LiHe₃⁸⁺ as a centred triangle: a lower bound from the local energy of a combination of Slater functions

An electron moves around these fixed nuclei, with positions (x, y, z) in bohr:
  1: charge 3 at (0, 0, 0)
  2: charge 2 at (1.2, 0, 0)
  3: charge 2 at (−0.6, 1.04, 0)
  4: charge 2 at (−0.6, −1.04, 0)
E is the ground-state energy. In atomic units, without the constant repulsion between the nuclei, H = −∇²/2 + V, where V is the sum over the nuclei of −(charge)/(distance from the nucleus). Write Δ for ∇².
A variational calculation with many Gaussians gives E ≈ −9.53 (computed). The task is to prove a lower bound without a basis set.

Terms that are alike share a coefficient, and are written as sums:
  Σ is over all the nuclei
  Σ_A is over nucleus 1
  Σ_B is over nuclei 2, 3 and 4
  Σ_K is over the pairs (1, 2), (1, 3) and (1, 4), 1.2 apart
Inside a sum, a is the electron's distance from the first nucleus and b from the second. So |∇a| = 1 and Δa = 2/a, and c = ∇a·∇b is the cosine of the angle between the directions to the two nuclei. Also r² = x² + y² + z².

For a positive function P, which may have cusps but no kink across a surface, the local energy of φ = P is
  W = Hφ/φ = V − ΔP/(2P).
For any state ψ, integration by parts gives ⟨ψ|H − W|ψ⟩ = ∫|∇ψ − ψ∇φ/φ|²/2 ≥ 0, so E ≥ inf W (Barta's inequality). If P is a linear combination of fixed functions, W ≥ a given bound is one linear constraint on the coefficients for each point, so the best bound comes from linear programs, and needs no integrals. Only a few constraints are active. Adding a multiple of f to P changes W at the rate ((V − W)f − Δf/2)/P. The sum of these rates, weighted by the active constraints' Lagrange multipliers, is the rate at which the best bound starts to change, so it gives the coefficient's sign. The exception is an f that outgrows P far away, as a negative coefficient would then make P negative. Limits are for ε → 0⁺. Where W diverges, the constraint is that its leading coefficient is not negative, and the rates are those of that coefficient. The rates use the printed coefficients. Multipliers and optimized values are only computed. The multipliers add up to 1, apart from those where W diverges, and negligible ones are left out. “Proved” means that P > 0 and W ≥ the bound were verified for all configurations by interval arithmetic on boxes, with 1/r as a coordinate far away, and with each pole bounded through its coefficient. Proved bounds are rounded down, and the gaps and their percentages come from the bounds and E as printed.

Far away, W tends to −k²/2 if P falls off as exp(−kr), so the bound can only approach E if k ≤ √(−2E) ≈ 4.37. Start with equal orbitals on all the nuclei, P = Σ(exp(−4a)). At a nucleus, W has a pole with coefficient 4/P minus the charge. For one nucleus of each kind:
  nucleus 1: P ≈ 1.025, coefficient 0.902
  nucleus 2: P ≈ 1.009, coefficient 1.964
No pole is negative, and E ≥ −12.4 is proved, which leaves a gap of 2.9 to the computed E. W is lowest at (0.54, 0, 0), 0.54 from nucleus 1, which is constraint (1).

Each new term comes from a scan of simple ones, with exponents and constants sized from the variational calculation. Every candidate in turn is added, with all the coefficients roughly optimized, and is set aside if that fails or makes them very large. One of the rest is picked by how close its bound comes to the computed E, with a penalty for a long formula. The other candidates shown are sampled afterwards, favouring those that gain, but leaving out any that beat it or nearly tie. Pairs of the candidates shown are tried too, though some may be skipped. A pair is kept only if it looks clearly better than those tried that include the term picked and have no tiny coefficient. The search also tries dropping a term that it added earlier. These tries are reported only when they are adopted.

Round 1. About 60 candidates are tried for a term βf, including these:
  f = Σ_K(exp(−3.2a − 0.8b)), Δf = Σ_K((−6.4/a − 1.6/b + 0.64(17 + 8c)) exp(−3.2a − 0.8b)).
  f = Σ_B(a exp(−4a)), Δf = Σ_B((2/a − 16 + 16a) exp(−4a)). It outgrows P far away, so β ≥ 0.
  f = Σ_K(a² exp(−4b)), Δf = Σ_K((6 − 8a²/b + 16a² − 16ac) exp(−4b)). It outgrows P far away, so β ≥ 0.
  f = Σ_K(b exp(−4a)), Δf = Σ_K((2/b − 8b/a + 16b − 8c) exp(−4a)). It outgrows P far away, so β ≥ 0.
  f = Σ_K(exp(−4a − 2b)), Δf = Σ_K((−8/a − 4/b + 20 + 16c) exp(−4a − 2b)).
  f = Σ_A(a exp(−10a)), Δf = Σ_A((2/a − 40 + 100a) exp(−10a)).
  f = Σ_A(exp(−4a)/(1 + a)), Δf = Σ_A((−8/(a(1 + a)) + 16/(1 + a) − 2/(a(1 + a)²) + 8/(1 + a)² + 2/(1 + a)³) exp(−4a)).
With all the coefficients optimized again:
  f | rate at (1) | best β | bound
  Σ_K(exp(−3.2a − 0.8b)) | 3.2 | 8.2 | −10.55
  Σ_B(a exp(−4a)) | 0.68 | 1.4 | −12.05
  Σ_K(a² exp(−4b)) | −2.8 | no gain (meaning under about 1% of what is left to gain)
  Σ_K(b exp(−4a)) | 0.83 | 0.23 | −12.32
  Σ_K(exp(−4a − 2b)) | 1.2 | 0.22 | −12.14
  Σ_A(a exp(−10a)) | −0.19 | −2.8 | −11.86
  Σ_A(exp(−4a)/(1 + a)) | −0.47 | −0.46 | −12.11
Keep Σ_K(exp(−3.2a − 0.8b)), so that P = Σ(exp(−4a)) + β Σ_K(exp(−3.2a − 0.8b)).
With β = 8, E ≥ −10.55 is proved, which leaves a gap of 1.0.
At the optimum, the active constraint is:
  (1) (0.86, 0.57, 0), 0.66 from nucleus 2: multiplier 1

Round 2. About 55 candidates are tried for a term γf, including these:
  f = Σ_K((a² − b²) exp(−6a)), Δf = Σ_K((−36a + 12b²/a + 36a² − 36b² + 24bc) exp(−6a)).
  f = Σ_K((a + b) exp(−2a − 2b)), Δf = Σ_K((2/a + 2/b − 16 − 4a/b − 4b/a + 8a + 8b − 8c + 8ac + 8bc) exp(−2a − 2b)). It outgrows P far away, so γ ≥ 0.
  f = Σ_B(a² exp(−4a)), Δf = Σ_B((6 − 24a + 16a²) exp(−4a)). It outgrows P far away, so γ ≥ 0.
  f = Σ_K(ab exp(−2a − 2b)), Δf = Σ_K((2a/b + 2b/a − 8a − 8b + 2c + 8ab − 4ac − 4bc + 8abc) exp(−2a − 2b)). It outgrows P far away, so γ ≥ 0.
  f = Σ_K((b − a) exp(−4b)), Δf = Σ_K((−2/a + 2/b − 16 + 8a/b − 16a + 16b + 8c) exp(−4b)).
With all the coefficients optimized again:
  f | rate at (1) | best γ | bound
  Σ_K((a² − b²) exp(−6a)) | 0.22 | 0.21 | −10.50
  Σ_K((a + b) exp(−2a − 2b)) | 0.63 | 7.3 | −9.87
  Σ_B(a² exp(−4a)) | 0.45 | 2.6 | −10.24
  Σ_K(ab exp(−2a − 2b)) | 0.37 | 3.2 | −10.00
  Σ_K((b − a) exp(−4b)) | 0.55 | 0.45 | −10.37
Keep Σ_K((a + b) exp(−2a − 2b)), so that P = Σ(exp(−4a)) + β Σ_K(exp(−3.2a − 0.8b)) + γ Σ_K((a + b) exp(−2a − 2b)).
With γ = 7 and β = 17, E ≥ −9.88 is proved, which leaves a gap of 0.35.
At the optimum, the active constraints are:
  (1) (0, 0, 0.38), 0.38 from nucleus 1: multiplier 0.98
  (2) (1.02, 0, 0), 0.18 from nucleus 2: multiplier 0.02

Round 3. About 55 candidates are tried for a term δf, including these:
  f = exp(−6√(0.5 + r²)), Δf = (36r²/(0.5 + r²) + 6r²/((0.5 + r²)√(0.5 + r²)) − 18/√(0.5 + r²)) exp(−6√(0.5 + r²)).
  f = Σ_A(exp(−4a)), Δf = Σ_A((16 − 8/a) exp(−4a)).
  f = Σ_K(exp(−4a − 2b)).
  f = z² exp(−4√(0.2 + r²))/(0.2 + r²), Δf = (2/(0.2 + r²) − 28z²/((0.2 + r²)√(0.2 + r²)) − 14z²/(0.2 + r²)² + 16r²z²/(0.2 + r²)² + 20r²z²/((0.2 + r²)²√(0.2 + r²)) + 8r²z²/(0.2 + r²)³) exp(−4√(0.2 + r²)).
  f = Σ_K(a exp(−4b)), Δf = Σ_K((2/a − 8a/b + 16a − 8c) exp(−4b)).
  f = Σ_K((b − a) exp(−4b)).
  f = Σ_B(exp(−4a)/(0.5 + a)), Δf = Σ_B((−8/(a(0.5 + a)) + 16/(0.5 + a) − 2/(a(0.5 + a)²) + 8/(0.5 + a)² + 2/(0.5 + a)³) exp(−4a)).
With all the coefficients optimized again:
  f | rates at (1), (2) | weighted sum | best δ | bound
  exp(−6√(0.5 + r²)) | 0.0041, −0.0034 | 0.0040 | 13 | −9.81
  Σ_A(exp(−4a)) | −0.0082, −0.079 | −0.0096 | −1.2 | −9.86
  Σ_K(exp(−4a − 2b)) | −0.023, 0.030 | −0.022 | −3.0 | −9.76
  z² exp(−4√(0.2 + r²))/(0.2 + r²) | 0.11, −0.0042 | 0.11 | 1.4 | −9.68
  Σ_K(a exp(−4b)) | −0.012, 0.68 | 0.0018 | no gain
  Σ_K((b − a) exp(−4b)) | −0.0057, −0.72 | −0.020 | no gain
  Σ_B(exp(−4a)/(0.5 + a)) | −0.015, 2.6 | 0.037 | 2.0 | −9.86
Keep z² exp(−4√(0.2 + r²))/(0.2 + r²), so that P = Σ(exp(−4a)) + β Σ_K(exp(−3.2a − 0.8b)) + γ Σ_K((a + b) exp(−2a − 2b)) + δz² exp(−4√(0.2 + r²))/(0.2 + r²).
With δ = 1.4, γ = 5 and β = 13, E ≥ −9.686 is proved, which leaves a gap of 0.16.

So far, P = Σ(exp(−4a)) + 13 Σ_K(exp(−3.2a − 0.8b)) + 5 Σ_K((a + b) exp(−2a − 2b)) + 1.4z² exp(−4√(0.2 + r²))/(0.2 + r²)
gives E ≥ −9.686. The gap is 1.6% of the binding energy, −E.

The search went further, and tried other values of k. Those steps are left out, as each gained little or was not proved, but they did lead to a better bound. The best one proved is E ≥ −9.664, which leaves a gap of 0.13, and comes from
  P = Σ(exp(−4a)) + 11.5 Σ_K(exp(−3.2a − 0.8b)) + 3.7 Σ_K((a + b) exp(−2a − 2b)) + 1.3z² exp(−4√(0.2 + r²))/(0.2 + r²) + 0.2 Σ_K((a − b) exp(−4a)).